# Squares built from the electrons' equations of motion: the out-of-plane π electrons of the cation [CH+]=C=NN with its C1–C2 bond stretched to 1.40 Å

The cation C₂H₃N₂⁺ (SMILES [CH+]=C=NN, with its heavy atoms numbered from the left), with its C1–C2 bond stretched from 1.22 to 1.40 Å. Bond lengths in Å: C2–N3 1.28; N3–N4 1.24. We keep 4 electrons in 4 atom-centred combinations of RHF/6-31G* orbitals, and freeze the other 24. They are 1 = p(C1), 2 = p(C2), 3 = p(N3), 4 = p(N4). Only the Coulomb integrals (pp|qq) are kept, and the mean field of the others is included in h.

H = Σ h_pq E_pq + ½ Σ (pq|rs) (E_pq E_rs − δ_qr E_ps), where E_pq = a†_p↑ a_q↑ + a†_p↓ a_q↓. It is defined by these rounded integrals, in units of 5 millihartree, with h_pq = h_qp and (pq|rs) = (qp|rs) = (rs|pq). Any others are zero.
h11 = −216, h22 = −307, h33 = −363, h44 = −358, h12 = −26, h13 = 5, h23 = −33, h24 = 4, h34 = −33
(11|11) = 125, (11|22) = 65, (11|33) = 38, (11|44) = 28, (22|22) = 127, (22|33) = 72, (22|44) = 44, (33|33) = 154, (33|44) = 75, (44|44) = 142

Proved bounds are rounded outwards, and the gaps between them come from the printed numbers. Means, estimates and other approximate numbers below are rounded one at a time, so a list of them can miss its exact total in the last digit, and one that shows as zero may just be small. The bounds and gains that are used to compare choices come from unrounded coefficients, so a proof with rounded ones can differ from them. Choices that are combined are tuned again together, so their gains do not simply add.

The aim is to bound the lowest energy E of 4 electrons from below, with one pair of squares for each spin orbital. Write a1 = a_1↑, s1↓ = 2 a†_1↓ a_1↓ − 1, z1 = E_11 − 1, T12 = E_12 + E_21 and |A|² = A†A. In these terms,
H = −922 − 22.5 z1 − 62.5 z2 − 101 z3 − 140 z4 − 26 T12 + 5 T13 − 33 T23 + 4 T24 − 33 T34 + 62.5 z1² + 63.5 z2² + 77 z3² + 71 z4² + 65 z1 z2 + 38 z1 z3 + 28 z1 z4 + 72 z2 z3 + 44 z2 z4 + 75 z3 z4

## A trial state

For an upper bound use a Gutzwiller state ψ. Start from the determinant with these molecular orbitals, given as unnormalized combinations of orbitals 1 to 4:
two electrons in each of (12, 20, 13, −2) and (−3, −2, 8, 20)
Expand it in occupations of the original orbitals, and multiply each term by g_p for every doubly occupied p, with g = (0.45, 0.85, 0.75, 0.55).
Summing exactly over its determinants gives, after rounding,
⟨z⟩ ≈ (−0.53, 0.18, −0.09, 0.44), with the variances (0.28, 0.40, 0.38, 0.30)
⟨T12⟩ ≈ 1.38, ⟨T13⟩ ≈ 0.46, ⟨T23⟩ ≈ 1.16, ⟨T24⟩ ≈ −0.58, ⟨T34⟩ ≈ 1.44
and E ≤ −1022.62.

## The squares

The commutator [a_p, H] is a sum of hops h_pq a_q, plus a_p times the potential of the other electrons. Take an operator of that form, with adjustable coefficients:
B_p = (φ_p + Δ_p s_p↓) a_p + Σ f_pq a_q, with φ_p = v_p + Σ Λ_pq z_q, and both sums over q ≠ p.
If B_p were exactly [a_p, H − μN], and removing an electron from p and adding one to it each cost a sharp energy w, measured from the chemical potential μ, then w a_p + B_p and w a_p† − B_p† would both annihilate the ground state. Scaling w and B_p together only changes the weight of their squares, so our w needn't be that energy. So let G_p be (|w a_p + B_p|² + |w a_p† − B_p†|²)/4w, plus the same with the spins exchanged. Its terms with six fermion operators cancel, and expanding gives
G_p = w/2 + ½ Σ f_pq (1 − Λ_pq/2w) T_pq + Δ_p (2 z_p² − 1) + (1 + Δ_p/w) φ_p z_p + (Σ f_pq² + Δ_p² + φ_p²)/2w ≥ 0.
We allow an f_pq only where h_pq isn't zero. Then f_pq + f_qp ≈ 2 h_pq would pay for a whole hop, though it is usually best to pay for only part. Each Δ_p takes 2 Δ_p z_p² out of the repulsion, and the constant is least when w² ≈ Σ f_pq² + Δ_p² + v_p². Whatever hopping is left over can still be bounded by filling levels, and whatever repulsion is left over can be dropped, so long as it stays positive.

## Using only each orbital's own repulsion

Begin with every Λ = 0. For charges that add up to zero, the repulsion is at least about 25.2 Σ z², so equal Δ could be at most about 12.6. Tuning all the coefficients numerically, and keeping the best of five attempts after rounding, gives
w1 = 5.2, B1 = (4.1 + 3.5 s1↓) a1 − 3.3 a2 − 0.6 a3
w2 = 45.3, B2 = (−2.3 + 16.6 s2↓) a2 − 28.9 a1 − 29.5 a3 + 8.2 a4
w3 = 24.8, B3 = (−0.2 + 8.4 s3↓) a3 − 2.9 a1 − 16.2 a2 − 16.6 a4
w4 = 40.2, B4 = (−28.2 + 25.9 s4↓) a4 + 7.3 a2 − 26.9 a3

Expanded and rounded, without the terms that round to zero, these give
G1 ≈ 3 + 6.9 z1 − 1.7 T12 − 0.3 T13 + 7 z1²
G2 ≈ 28.7 − 3.1 z2 − 14.5 T12 − 14.8 T23 + 4.1 T24 + 33.2 z2²
G3 ≈ 16.4 − 0.3 z3 − 1.5 T13 − 8.1 T23 − 8.3 T34 + 16.8 z3²
G4 ≈ 22.1 − 46.4 z4 + 3.7 T24 − 13.5 T34 + 51.8 z4²

What the unrounded G leave is
H − Σ G ≈ −992.2 − 29.4 z1 − 59.4 z2 − 100.7 z3 − 93.6 z4 − 9.9 T12 + 6.8 T13 − 10.2 T23 − 3.8 T24 − 11.3 T34 + 55.5 z1² + 30.3 z2² + 60.2 z3² + 19.2 z4² + 65 z1 z2 + 38 z1 z3 + 28 z1 z4 + 72 z2 z3 + 44 z2 z4 + 75 z3 z4
Exact elimination shows that its quadratic part W(z), before rounding, is nonnegative for charges that add up to zero, so we can drop the square W(z − m), with the tuned centre m = (−0.28, −0.33, 0.23, 0.38), which has the same sum as z. With the unrounded coefficients, that leaves a constant of at least −712.12 and a matrix of terms in the E_pq whose eigenvalues, rounded down, are −95.98, −72.7, −72.53 and −48.68. Filling the lowest gives E ≥ −712.12 − 2·95.98 − 2·72.7 = −1049.48.

The lower bound is at most 26.86 below the upper bound. Evaluating each nonnegative part in ψ shows where that slack lies.

| part | slack |
| --- | --- |
| G1 | 0.85 |
| G2 | 3.14 |
| G3 | 1.01 |
| G4 | 5.99 |
| the dropped square W(z − m) | 12.99 |
| the one-electron part, above its minimum | 2.88 |

## Adding the other orbitals' charges

The Δ are limited by the patterns of charges on which W nearly vanishes, and it is smallest on about (−0.4, 1.0, −0.3, −0.3). These squares make each charge fluctuate, but say nothing about how different charges are correlated, so the bound acts as if they fluctuated together in the cheapest way. A term Λ_pq lets G_p limit the covariance of z_p and z_q, so it should help most where the covariance that the bound assumes is furthest from that in ψ. The table has every pair. The last column is the gain from allowing that pair's two Λ (computed, allowing several squares for each orbital, and not proved).

| pair | covariance that the bound assumes | in ψ | gain |
| --- | --- | --- | --- |
| 1–2 | −0.20 | −0.20 | 2.77 |
| 1–3 | 0.20 | −0.03 | 3.75 |
| 1–4 | −0.13 | −0.05 | 2.37 |
| 2–3 | −0.32 | −0.15 | 2.96 |
| 2–4 | 0.20 | −0.06 | 3.69 |
| 3–4 | −0.21 | −0.20 | 2.81 |

A pair can help with others though not alone, so we start from all those in the table, and leave out each in turn, smallest gain first, if 90% of their combined gain remains. With several squares still allowed, all the pairs in the table would together gain about 5.59, and 1–3 and 2–3 alone give 5.25 of that. Tuning again as before, with just one G for each orbital, gives
w1 = 23.8, B1 = (19.4 + 17 s1↓ − 1.6 z3) a1 − 14.6 a2 − 1.5 a3
w2 = 28, B2 = (−1.5 + 12.8 s2↓ + 3.8 z3) a2 − 17.2 a1 − 16.5 a3 + 4.7 a4
w3 = 26.6, B3 = (−12.9 + 7.6 s3↓ − 27.3 z1 − 19.7 z2) a3 − 2.5 a1 − 23.1 a2 − 17.7 a4
w4 = 43.7, B4 = (−30.6 + 28.6 s4↓) a4 + 7.4 a2 − 29 a3

Expanded and rounded, without the terms that round to zero, these give
G1 ≈ 13.4 + 33.3 z1 − 1.3 z3 − 7.3 T12 − 0.8 T13 + 34 z1² + 0.1 z3² − 2.7 z1 z3
G2 ≈ 14.7 − 2.2 z2 − 0.2 z3 − 8.6 T12 − 7.7 T23 + 2.4 T24 + 25.6 z2² + 0.3 z3² + 5.5 z2 z3
G3 ≈ 26 + 13.2 z1 + 9.6 z2 − 16.6 z3 − 1.9 T13 − 15.8 T23 − 8.9 T34 + 14 z1² + 7.3 z2² + 15.2 z3² + 20.2 z1 z2 − 35.1 z1 z3 − 25.3 z2 z3
G4 ≈ 23.6 − 50.6 z4 + 3.7 T24 − 14.5 T34 + 57.2 z4²

What the unrounded G leave is
H − Σ G ≈ −999.6 − 69 z1 − 69.9 z2 − 82.9 z3 − 89.4 z4 − 10.1 T12 + 7.7 T13 − 9.5 T23 − 2.1 T24 − 9.7 T34 + 14.5 z1² + 30.6 z2² + 61.5 z3² + 13.8 z4² + 44.8 z1 z2 + 75.8 z1 z3 + 28 z1 z4 + 91.8 z2 z3 + 44 z2 z4 + 75 z3 z4
Exact elimination shows that its quadratic part W(z), before rounding, is nonnegative for charges that add up to zero, so we can drop the square W(z − m), with the tuned centre m = (−0.01, 0.03, −0.14, 0.12), which has the same sum as z. With the unrounded coefficients, that leaves a constant of at least −663.74 and a matrix of terms in the E_pq whose eigenvalues, rounded down, are −104.64, −85.52, −85.52 and −60.23. Filling the lowest gives E ≥ −663.74 − 2·104.64 − 2·85.52 = −1044.06.

The lower bound is at most 21.44 below the upper bound. Evaluating each nonnegative part in ψ shows where that slack lies.

| part | slack |
| --- | --- |
| G1 | 4.49 |
| G2 | 2.47 |
| G3 | 4.92 |
| G4 | 6.74 |
| the dropped square W(z − m) | 0.26 |
| the one-electron part, above its minimum | 2.57 |
| rounding of the total and of the rows above | −0.01 |

## Result

So −1044.06 ≤ E ≤ −1022.62 is proved for this Hamiltonian. The window is 21.44 wide (about 107 millihartree). Diagonalizing in floating point gives E ≈ −1023.58, which isn't part of the proof.

# The same method for 5 electrons in 4 orbitals of the radical [CH]=C=NN

The radical C₂H₃N₂ (SMILES [CH]=C=NN, with its heavy atoms numbered from the left). Bond lengths in Å: C1–C2 1.22; N3–N4 1.34. We keep 5 electrons in 4 atom-centred combinations of ROHF/6-31G orbitals of the doublet, and freeze the other 24. They are 1 = p(C1), 2 = p(C2), 3 = p(N3), 4 = p(N4). Only the Coulomb integrals (pp|qq) are kept, and the mean field of the others is included in h.

H = Σ h_pq E_pq + ½ Σ (pq|rs) (E_pq E_rs − δ_qr E_ps), where E_pq = a†_p↑ a_q↑ + a†_p↓ a_q↓. It is defined by these rounded integrals, in units of 5 millihartree, with h_pq = h_qp and (pq|rs) = (qp|rs) = (rs|pq). Any others are zero.
h11 = −243, h22 = −310, h33 = −358, h44 = −362, h12 = −37, h13 = 8, h14 = −1, h23 = −33, h24 = 1, h34 = −25
(11|11) = 123, (11|22) = 70, (11|33) = 40, (11|44) = 29, (22|22) = 131, (22|33) = 70, (22|44) = 43, (33|33) = 145, (33|44) = 67, (44|44) = 138

The aim is to bound the lowest energy E of 5 electrons from below, with one pair of squares for each spin orbital. Write a1 = a_1↑, s1↓ = 2 a†_1↓ a_1↓ − 1, z1 = E_11 − 1, T12 = E_12 + E_21 and |A|² = A†A. In these terms,
H = −954 − 42.5 z1 − 61.5 z2 − 108.5 z3 − 154 z4 − 37 T12 + 8 T13 − T14 − 33 T23 + T24 − 25 T34 + 61.5 z1² + 65.5 z2² + 72.5 z3² + 69 z4² + 70 z1 z2 + 40 z1 z3 + 29 z1 z4 + 70 z2 z3 + 43 z2 z4 + 67 z3 z4

## A trial state

For an upper bound use a Gutzwiller state ψ. Start from the determinant with these molecular orbitals, given as unnormalized combinations of orbitals 1 to 4:
two electrons in each of (−3, 0, 9, 20) and (20, 19, 12, −2)
one up electron in (−14, 0, 20, −11)
Expand it in occupations of the original orbitals, and multiply each term by g_p for every doubly occupied p, with g = (0.5, 0.9, 0.6, 0.75).
Summing exactly over its determinants gives, after rounding,
⟨z⟩ ≈ (−0.03, 0.06, 0.12, 0.85), with the variances (0.29, 0.36, 0.23, 0.12)
⟨T12⟩ ≈ 1.59, ⟨T13⟩ ≈ −0.11, ⟨T14⟩ ≈ −0.18, ⟨T23⟩ ≈ 0.96, ⟨T24⟩ ≈ −0.20, ⟨T34⟩ ≈ 0.67
and E ≤ −1114.69.

## Using only each orbital's own repulsion

Begin with every Λ = 0. For charges that add up to zero, the repulsion is at least about 24.89 Σ z², so equal Δ could be at most about 12.4. Tuning all the coefficients numerically, and keeping the best of five attempts after rounding, gives
w1 = 12.5, B1 = (−0.2 + 7.8 s1↓) a1 − 9.4 a2 + 2.2 a3 + 1.2 a4
w2 = 55.1, B2 = (−2.6 + 15.4 s2↓) a2 − 41.6 a1 − 31.8 a3 + 7.1 a4
w3 = 9.9, B3 = (−3.7 + 6.6 s3↓) a3 + 1.7 a1 − 5.7 a2 − 4 a4
w4 = 35.6, B4 = (−46.1 + 27.4 s4↓) a4 + 3.4 a1 + 4.6 a2 − 14.4 a3

Expanded and rounded, without the terms that round to zero, these give
G1 ≈ 4.7 − 0.3 z1 − 4.7 T12 + 1.1 T13 + 0.6 T14 + 15.6 z1²
G2 ≈ 39.7 − 3.3 z2 − 20.8 T12 − 15.9 T23 + 3.6 T24 + 30.8 z2²
G3 ≈ 3.8 − 6.2 z3 + 0.9 T13 − 2.9 T23 − 2 T34 + 13.2 z3²
G4 ≈ 34.2 − 81.6 z4 + 1.7 T14 + 2.3 T24 − 7.2 T34 + 54.8 z4²

What the unrounded G leave is
H − Σ G ≈ −1036.4 − 42.2 z1 − 58.2 z2 − 102.3 z3 − 72.4 z4 − 11.5 T12 + 6.1 T13 − 3.3 T14 − 14.3 T23 − 4.9 T24 − 15.8 T34 + 45.9 z1² + 34.7 z2² + 59.3 z3² + 14.2 z4² + 70 z1 z2 + 40 z1 z3 + 29 z1 z4 + 70 z2 z3 + 43 z2 z4 + 67 z3 z4
Exact elimination shows that its quadratic part W(z), before rounding, is nonnegative for charges that add up to zero, so we can drop the square W(z − m), with the tuned centre m = (−0.02, 0.08, 0.2, 0.74), which has the same sum as z. With the unrounded coefficients, that leaves a constant of at least −983.12 and a matrix of terms in the E_pq whose eigenvalues, rounded down, are −50.27, −18.16, −18.07 and 9.95. Filling the lowest gives E ≥ −983.12 − 2·50.27 − 2·18.16 − 18.07 = −1138.05.

The lower bound is at most 23.36 below the upper bound.

| part | slack |
| --- | --- |
| G1 | 1.53 |
| G2 | 1.61 |
| G3 | 2.18 |
| G4 | 5.76 |
| the dropped square W(z − m) | 8.77 |
| the one-electron part, above its minimum | 3.51 |

## Adding the other orbitals' charges

The Δ are limited by the patterns of charges on which W nearly vanishes, and it is smallest on about (−0.3, −0.1, −0.7, 1.0). The table has every pair. The last column is the gain from allowing that pair's two Λ (computed, allowing several squares for each orbital, and not proved).

| pair | covariance that the bound assumes | in ψ | gain |
| --- | --- | --- | --- |
| 1–2 | −0.26 | −0.24 | 2.62 |
| 1–3 | 0.17 | −0.04 | 3.11 |
| 1–4 | −0.10 | −0.02 | 1.60 |
| 2–3 | −0.24 | −0.11 | 2.17 |
| 2–4 | 0.14 | −0.02 | 2.40 |
| 3–4 | −0.09 | −0.09 | 1.93 |

A pair can help with others though not alone, so we start from all those in the table, and leave out each in turn, smallest gain first, if 90% of their combined gain remains. With several squares still allowed, all the pairs in the table would together gain about 4.50, and 1–2 and 1–3 alone give 4.39 of that. Tuning again as before, with just one G for each orbital, gives
w1 = 36.5, B1 = (0.6 + 24.8 s1↓ + 12.9 z2 − 4.5 z3) a1 − 23.1 a2 + 5.9 a3 + 2.6 a4
w2 = 60.6, B2 = (−1.7 + 19.6 s2↓ + 11.1 z1) a2 − 42.2 a1 − 33.9 a3 + 8.3 a4
w3 = 17.7, B3 = (−6.8 + 12.1 s3↓ − 6 z1) a3 + 3.1 a1 − 9.9 a2 − 7.1 a4
w4 = 32.6, B4 = (−43 + 24.8 s4↓) a4 + 2.3 a1 + 4.5 a2 − 13.1 a3

Expanded and rounded, without the terms that round to zero, these give
G1 ≈ 9.8 + z1 + 0.2 z2 − 0.1 z3 − 9.5 T12 + 3.1 T13 + 1.3 T14 + 49.6 z1² + 2.3 z2² + 0.3 z3² + 21.7 z1 z2 − 7.6 z1 z3 − 1.6 z2 z3
G2 ≈ 38.6 − 0.3 z1 − 2.2 z2 − 19.2 T12 − 17 T23 + 4.2 T24 + z1² + 39.2 z2² + 14.7 z1 z2
G3 ≈ 6.7 + 2.3 z1 − 11.4 z3 + 1.8 T13 − 5 T23 − 3.6 T34 + z1² + 24.2 z3² − 10.1 z1 z3
G4 ≈ 32.3 − 75.7 z4 + 1.2 T14 + 2.3 T24 − 6.6 T34 + 49.6 z4²

What the unrounded G leave is
H − Σ G ≈ −1041.4 − 45.5 z1 − 59.5 z2 − 97 z3 − 78.3 z4 − 8.3 T12 + 3.1 T13 − 3.5 T14 − 11.1 T23 − 5.4 T24 − 14.9 T34 + 9.9 z1² + 24 z2² + 48 z3² + 19.4 z4² + 33.6 z1 z2 + 57.7 z1 z3 + 29 z1 z4 + 71.6 z2 z3 + 43 z2 z4 + 67 z3 z4
Exact elimination shows that its quadratic part W(z), before rounding, is nonnegative for charges that add up to zero, so we can drop the square W(z − m), with the tuned centre m = (0.29, −0.06, 0.2, 0.57), which has the same sum as z. With the unrounded coefficients, that leaves a constant of at least −971.78 and a matrix of terms in the E_pq whose eigenvalues, rounded down, are −51.28, −19.82, −19.7 and −0.82. Filling the lowest gives E ≥ −971.78 − 2·51.28 − 2·19.82 − 19.7 = −1133.68.

The lower bound is at most 18.99 below the upper bound.

| part | slack |
| --- | --- |
| G1 | 4.72 |
| G2 | 1.96 |
| G3 | 4.56 |
| G4 | 5.02 |
| the dropped square W(z − m) | 0.19 |
| the one-electron part, above its minimum | 2.54 |

## Result

So −1133.68 ≤ E ≤ −1114.69 is proved for this Hamiltonian. The window is 18.99 wide (about 95 millihartree). Diagonalizing in floating point gives E ≈ −1115.63, which isn't part of the proof.

# The same method for the π electrons of pentalene with its C8–H14 bond stretched to 1.50 Å

Pentalene (C₈H₆, SMILES C1=CC2=CC=CC2=C1, with its heavy atoms numbered from the left), with its C8–H14 bond stretched from 1.08 to 1.50 Å. Bond lengths in Å: C1–C2, C3–C4, C5–C6, C7–C8 1.35. We keep 8 electrons in 8 atom-centred combinations of RHF/6-31G orbitals, and freeze the other 46. They are 1 = p(C1), 2 = p(C2), 3 = p(C3), 4 = p(C4), 5 = p(C5), 6 = p(C6), 7 = p(C7), 8 = p(C8). Only the Coulomb integrals (pp|qq) are kept, and the mean field of the others is included in h. Off-diagonal elements of h that are smaller than 20 millihartree are dropped.

H = Σ h_pq E_pq + ½ Σ (pq|rs) (E_pq E_rs − δ_qr E_ps), where E_pq = a†_p↑ a_q↑ + a†_p↓ a_q↓. It is defined by these rounded integrals, in units of 5 millihartree, with h_pq = h_qp and (pq|rs) = (qp|rs) = (rs|pq). Any others are zero.
h11 = −370, h22 = −381, h33 = −439, h44 = −383, h55 = −369, h66 = −380, h77 = −439, h88 = −383, h12 = −29, h18 = −24, h23 = −25, h24 = 4, h34 = −30, h37 = −26, h45 = −24, h56 = −30, h67 = −25, h68 = 4, h78 = −30
(11|11) = 125, (11|22) = 66, (11|33) = 43, (11|44) = 28, (11|55) = 24, (11|66) = 27, (11|77) = 43, (11|88) = 62, (22|22) = 125, (22|33) = 63, (22|44) = 38, (22|55) = 27, (22|66) = 28, (22|77) = 42, (22|88) = 42, (33|33) = 129, (33|44) = 67, (33|55) = 43, (33|66) = 42, (33|77) = 63, (33|88) = 43, (44|44) = 125, (44|55) = 62, (44|66) = 42, (44|77) = 43, (44|88) = 30, (55|55) = 124, (55|66) = 66, (55|77) = 43, (55|88) = 28, (66|66) = 125, (66|77) = 63, (66|88) = 38, (77|77) = 129, (77|88) = 67, (88|88) = 126

The aim is to bound the lowest energy E of 8 electrons from below, with one pair of squares for each spin orbital. Write a1 = a_1↑, s1↓ = 2 a†_1↓ a_1↓ − 1, z1 = E_11 − 1, T12 = E_12 + E_21 and |A|² = A†A. In these terms,
H = −1871 − 14.5 z1 − 12.5 z2 − 10.5 z3 − 10.5 z4 − 14 z5 − 11.5 z6 − 10.5 z7 − 10 z8 − 29 T12 − 24 T18 − 25 T23 + 4 T24 − 30 T34 − 26 T37 − 24 T45 − 30 T56 − 25 T67 + 4 T68 − 30 T78 + 62.5 z1² + 62.5 z2² + 64.5 z3² + 62.5 z4² + 62 z5² + 62.5 z6² + 64.5 z7² + 63 z8² + 66 z1 z2 + 43 z1 z3 + 28 z1 z4 + 24 z1 z5 + 27 z1 z6 + 43 z1 z7 + 62 z1 z8 + 63 z2 z3 + 38 z2 z4 + 27 z2 z5 + 28 z2 z6 + 42 z2 z7 + 42 z2 z8 + 67 z3 z4 + 43 z3 z5 + 42 z3 z6 + 63 z3 z7 + 43 z3 z8 + 62 z4 z5 + 42 z4 z6 + 43 z4 z7 + 30 z4 z8 + 66 z5 z6 + 43 z5 z7 + 28 z5 z8 + 63 z6 z7 + 38 z6 z8 + 67 z7 z8

## A trial state

For an upper bound use a Gutzwiller state ψ. Start from the determinant with these molecular orbitals, given as unnormalized combinations of orbitals 1 to 8:
two electrons in each of (3, −8, 8, −5, −5, 10, 46, 50), (−5, 10, 46, 50, 3, −8, 8, −5), (50, 46, 4, −7, 1, 0, −5, 8) and (1, 0, −5, 8, 50, 46, 4, −7)
Expand it in occupations of the original orbitals, and multiply each term by g_p for every doubly occupied p, with g = (0.6, 0.65, 0.75, 0.55, 0.65, 0.65, 0.75, 0.55).
Summing exactly over its determinants gives, after rounding,
⟨z⟩ ≈ (0.02, −0.01, 0.02, −0.03, 0.05, −0.03, 0.02, −0.04), with the variances (0.30, 0.30, 0.34, 0.31, 0.32, 0.32, 0.34, 0.31)
⟨T12⟩ ≈ 1.70, ⟨T18⟩ ≈ 0.42, ⟨T23⟩ ≈ 0.46, ⟨T24⟩ ≈ 0.12, ⟨T34⟩ ≈ 1.66, ⟨T37⟩ ≈ 0.53, ⟨T45⟩ ≈ 0.42, ⟨T56⟩ ≈ 1.73, ⟨T67⟩ ≈ 0.47, ⟨T68⟩ ≈ 0.14, ⟨T78⟩ ≈ 1.66
and E ≤ −2047.12.

## Using only each orbital's own repulsion

Begin with every Λ = 0. For charges that add up to zero, the repulsion is at least about 22.3 Σ z², so equal Δ could be at most about 11.2. Tuning all the coefficients numerically, and keeping the best of five attempts after rounding, gives
w1 = 20.3, B1 = (−0.4 + 10.5 s1↓) a1 − 14.5 a2 − 9.8 a8
w2 = 23.7, B2 = (0.2 + 12.4 s2↓) a2 − 16.9 a1 − 11 a3 − 2.2 a4
w3 = 25, B3 = (−1.4 + 10.5 s3↓) a3 − 11.5 a2 − 16.8 a4 − 9.8 a7
w4 = 21.9, B4 = (1.4 + 12.1 s4↓) a4 − 2 a2 − 14.7 a3 − 10.4 a5
w5 = 20.4, B5 = (−0.4 + 10.3 s5↓) a5 − 9.7 a4 − 14.7 a6
w6 = 24.1, B6 = (0.4 + 12.4 s6↓) a6 − 17.3 a5 − 11 a7 − 2.2 a8
w7 = 24.3, B7 = (−1.4 + 10.4 s7↓) a7 − 9.6 a3 − 11.1 a6 − 16.4 a8
w8 = 22.7, B8 = (1.7 + 12.5 s8↓) a8 − 10.9 a1 − 2.1 a6 − 15.3 a7

Expanded and rounded, without the terms that round to zero, these give
G1 ≈ 9.9 − 0.6 z1 − 7.3 T12 − 4.9 T18 + 21 z1²
G2 ≈ 11.4 + 0.3 z2 − 8.5 T12 − 5.5 T23 − 1.1 T24 + 24.8 z2²
G3 ≈ 14.5 − 2 z3 − 5.8 T23 − 8.4 T34 − 4.9 T37 + 21 z3²
G4 ≈ 9.7 + 2.2 z4 − T24 − 7.4 T34 − 5.2 T45 + 24.2 z4²
G5 ≈ 10.1 − 0.6 z5 − 4.9 T45 − 7.4 T56 + 20.6 z5²
G6 ≈ 11.7 + 0.6 z6 − 8.7 T56 − 5.5 T67 − 1.1 T68 + 24.8 z6²
G7 ≈ 14 − 2 z7 − 4.8 T37 − 5.6 T67 − 8.2 T78 + 20.8 z7²
G8 ≈ 10.2 + 2.6 z8 − 5.5 T18 − 1.1 T68 − 7.7 T78 + 25 z8²

What the unrounded G leave is
H − Σ G ≈ −1962.5 − 13.9 z1 − 12.8 z2 − 8.5 z3 − 12.7 z4 − 13.4 z5 − 12.1 z6 − 8.5 z7 − 12.6 z8 − 13.3 T12 − 13.7 T18 − 13.8 T23 + 6.1 T24 − 14.3 T34 − 16.3 T37 − 14 T45 − 14 T56 − 14 T67 + 6.2 T68 − 14.2 T78 + 41.5 z1² + 37.7 z2² + 43.5 z3² + 38.3 z4² + 41.4 z5² + 37.7 z6² + 43.7 z7² + 38 z8² + 66 z1 z2 + 43 z1 z3 + 28 z1 z4 + 24 z1 z5 + 27 z1 z6 + 43 z1 z7 + 62 z1 z8 + 63 z2 z3 + 38 z2 z4 + 27 z2 z5 + 28 z2 z6 + 42 z2 z7 + 42 z2 z8 + 67 z3 z4 + 43 z3 z5 + 42 z3 z6 + 63 z3 z7 + 43 z3 z8 + 62 z4 z5 + 42 z4 z6 + 43 z4 z7 + 30 z4 z8 + 66 z5 z6 + 43 z5 z7 + 28 z5 z8 + 63 z6 z7 + 38 z6 z8 + 67 z7 z8
Exact elimination shows that its quadratic part W(z), before rounding, is nonnegative for charges that add up to zero, so we can drop the square W(z − m), with the tuned centre m = (−0.08, 0.08, −0.03, 0.04, −0.08, 0.07, −0.03, 0.03), which has the same sum as z. With the unrounded coefficients, that leaves a constant of at least −1865.01 and a matrix of terms in the E_pq whose eigenvalues, rounded down, are −42.4, −36.42, −20.55, −19.09, −19.07, 2.65, 15.52 and 21.84. Filling the lowest gives E ≥ −1865.01 − 2·42.4 − 2·36.42 − 2·20.55 − 2·19.09 = −2101.93.

The lower bound is at most 54.81 below the upper bound.

| part | slack |
| --- | --- |
| G1 | 1.81 |
| G2 | 1.86 |
| G3 | 2.29 |
| G4 | 2.71 |
| G5 | 1.90 |
| G6 | 1.88 |
| G7 | 2.22 |
| G8 | 2.86 |
| the dropped square W(z − m) | 23.23 |
| the one-electron part, above its minimum | 14.04 |
| rounding of the total and of the rows above | 0.01 |

## Adding the other orbitals' charges

The Δ are limited by the patterns of charges on which W nearly vanishes, and it is smallest on about (0.2, −0.6, 1.0, −0.6, 0.1, 0.3, −0.8, 0.4). The table has the ten pairs with the largest (pp|qq) + |h_pq|, and we try no others. The last column is the gain from allowing that pair's two Λ (computed, allowing several squares for each orbital, and not proved).

| pair | covariance that the bound assumes | in ψ | gain |
| --- | --- | --- | --- |
| 1–2 | −0.22 | −0.25 | 0.53 |
| 1–3 | 0.19 | −0.01 | 0.71 |
| 1–8 | −0.21 | −0.02 | 1.41 |
| 2–3 | −0.24 | −0.02 | 1.38 |
| 3–4 | −0.24 | −0.24 | 0.80 |
| 3–7 | −0.01 | −0.03 | 0.04 |
| 4–5 | −0.21 | −0.02 | 1.42 |
| 5–6 | −0.23 | −0.26 | 0.53 |
| 6–7 | −0.24 | −0.02 | 1.35 |
| 7–8 | −0.24 | −0.24 | 0.79 |

A pair can help with others though not alone, so we start from all those in the table, and leave out each in turn, smallest gain first, if 90% of their combined gain remains. With several squares still allowed, all the pairs in the table would together gain about 10.99, and 1–3, 1–8, 2–3, 3–4, 3–7, 4–5, 5–6, 6–7 and 7–8 alone give 10.10 of that. Tuning again as before, with just one G for each orbital, gives
w1 = 25.7, B1 = (−0.2 + 13.7 s1↓ − 1.3 z3 + 4.4 z8) a1 − 17.8 a2 − 11.7 a8
w2 = 24.5, B2 = (−0.1 + 13.5 s2↓ + 1.9 z3) a2 − 16.9 a1 − 11.1 a3 − 1.5 a4
w3 = 36.2, B3 = (−1.6 + 17 s3↓ − 4.9 z1 + 1.6 z2 + 5.6 z4 + 4.4 z7) a3 − 16.6 a2 − 22.1 a4 − 13.2 a7
w4 = 29.6, B4 = (1.4 + 18.2 s4↓ + 5.8 z3 + 6.3 z5) a4 − 1.8 a2 − 17.7 a3 − 12.7 a5
w5 = 34.9, B5 = (−0.1 + 20.2 s5↓ + 6.6 z4 + 9.6 z6) a5 − 15.1 a4 − 21.3 a6
w6 = 33, B6 = (0.2 + 19 s6↓ + 7.2 z5 + 4.3 z7) a6 − 20.9 a5 − 14.3 a7 − 1.8 a8
w7 = 35.3, B7 = (−1.4 + 18.3 s7↓ + 5 z3 + 5.4 z6 + 10.1 z8) a7 − 12.7 a3 − 15 a6 − 19.8 a8
w8 = 34, B8 = (1.8 + 20.3 s8↓ + 7.3 z1 + 4 z7) a8 − 15.2 a1 − 1.8 a6 − 20.9 a7

Expanded and rounded, without the terms that round to zero, these give
G1 ≈ 11.6 − 0.3 z1 − 8.9 T12 − 5.3 T18 + 27.4 z1² + 0.4 z8² − 2 z1 z3 + 6.7 z1 z8 − 0.2 z3 z8
G2 ≈ 10.9 − 0.2 z2 − 8.5 T12 − 5.3 T23 − 0.8 T24 + 27 z2² + 0.1 z3² + 2.9 z2 z3
G3 ≈ 18.1 + 0.2 z1 − 0.1 z2 − 2.4 z3 − 0.2 z4 − 0.2 z7 − 8.1 T23 − 10.2 T34 − 6.2 T37 + 0.3 z1² + 34 z3² + 0.4 z4² + 0.3 z7² − 0.2 z1 z2 − 7.2 z1 z3 − 0.8 z1 z4 − 0.6 z1 z7 + 2.4 z2 z3 + 0.2 z2 z4 + 0.2 z2 z7 + 8.2 z3 z4 + 6.5 z3 z7 + 0.7 z4 z7
G4 ≈ 10.3 + 0.3 z3 + 2.3 z4 + 0.3 z5 − 0.9 T24 − 8 T34 − 5.7 T45 + 0.6 z3² + 36.4 z4² + 0.7 z5² + 9.4 z3 z4 + 1.2 z3 z5 + 10.2 z4 z5
G5 ≈ 12.9 − 0.2 z5 − 6.8 T45 − 9.2 T56 + 0.6 z4² + 40.4 z5² + 1.3 z6² + 10.4 z4 z5 + 1.8 z4 z6 + 15.2 z5 z6
G6 ≈ 12.7 + 0.3 z6 − 9.3 T56 − 6.7 T67 − 0.9 T68 + 0.8 z5² + 38 z6² + 0.3 z7² + 11.3 z5 z6 + 0.9 z5 z7 + 6.8 z6 z7
G7 ≈ 15.1 − 0.2 z3 − 0.2 z6 − 2.1 z7 − 0.4 z8 − 5.9 T37 − 6.9 T67 − 8.5 T78 + 0.4 z3² + 0.4 z6² + 36.6 z7² + 1.4 z8² + 0.8 z3 z6 + 7.6 z3 z7 + 1.4 z3 z8 + 8.2 z6 z7 + 1.5 z6 z8 + 15.3 z7 z8
G8 ≈ 12.7 + 0.4 z1 + 0.2 z7 + 2.9 z8 − 6.8 T18 − 0.9 T68 − 9.8 T78 + 0.8 z1² + 0.2 z7² + 40.6 z8² + 0.9 z1 z7 + 11.7 z1 z8 + 6.4 z7 z8

What the unrounded G leave is
H − Σ G ≈ −1975.3 − 14.8 z1 − 12.3 z2 − 8.2 z3 − 12.5 z4 − 14.2 z5 − 11.6 z6 − 8.4 z7 − 12.4 z8 − 11.7 T12 − 11.9 T18 − 11.5 T23 + 5.7 T24 − 11.8 T34 − 13.9 T37 − 11.5 T45 − 11.5 T56 − 11.4 T67 + 5.8 T68 − 11.7 T78 + 34 z1² + 35.5 z2² + 29.5 z3² + 25 z4² + 20.1 z5² + 22.8 z6² + 27.1 z7² + 20.6 z8² + 66.2 z1 z2 + 52.2 z1 z3 + 28.8 z1 z4 + 24 z1 z5 + 27 z1 z6 + 42.7 z1 z7 + 43.6 z1 z8 + 57.7 z2 z3 + 37.8 z2 z4 + 27 z2 z5 + 28 z2 z6 + 41.8 z2 z7 + 42 z2 z8 + 49.4 z3 z4 + 41.8 z3 z5 + 41.2 z3 z6 + 48.9 z3 z7 + 41.8 z3 z8 + 41.4 z4 z5 + 40.2 z4 z6 + 42.3 z4 z7 + 30 z4 z8 + 39.5 z5 z6 + 42.1 z5 z7 + 28 z5 z8 + 48 z6 z7 + 36.5 z6 z8 + 45.3 z7 z8
Exact elimination shows that its quadratic part W(z), before rounding, is nonnegative for charges that add up to zero, so we can drop the square W(z − m), with the tuned centre m = (0, 0.04, 0.01, −0.06, 0, 0.06, 0.04, −0.09), which has the same sum as z. With the unrounded coefficients, that leaves a constant of at least −1885.71 and a matrix of terms in the E_pq whose eigenvalues, rounded down, are −36.32, −32.13, −17.42, −17.4, −17.31, 0.96, 12.36 and 17.62. Filling the lowest gives E ≥ −1885.71 − 2·36.32 − 2·32.13 − 2·17.42 − 2·17.4 = −2092.25.

The lower bound is at most 45.13 below the upper bound.

| part | slack |
| --- | --- |
| G1 | 2.50 |
| G2 | 2.09 |
| G3 | 3.76 |
| G4 | 3.84 |
| G5 | 3.39 |
| G6 | 2.69 |
| G7 | 3.59 |
| G8 | 4.62 |
| the dropped square W(z − m) | 6.75 |
| the one-electron part, above its minimum | 11.90 |

## Result

So −2092.25 ≤ E ≤ −2047.12 is proved for this Hamiltonian. The window is 45.13 wide (about 226 millihartree). Diagonalizing in floating point gives E ≈ −2051.67, which isn't part of the proof.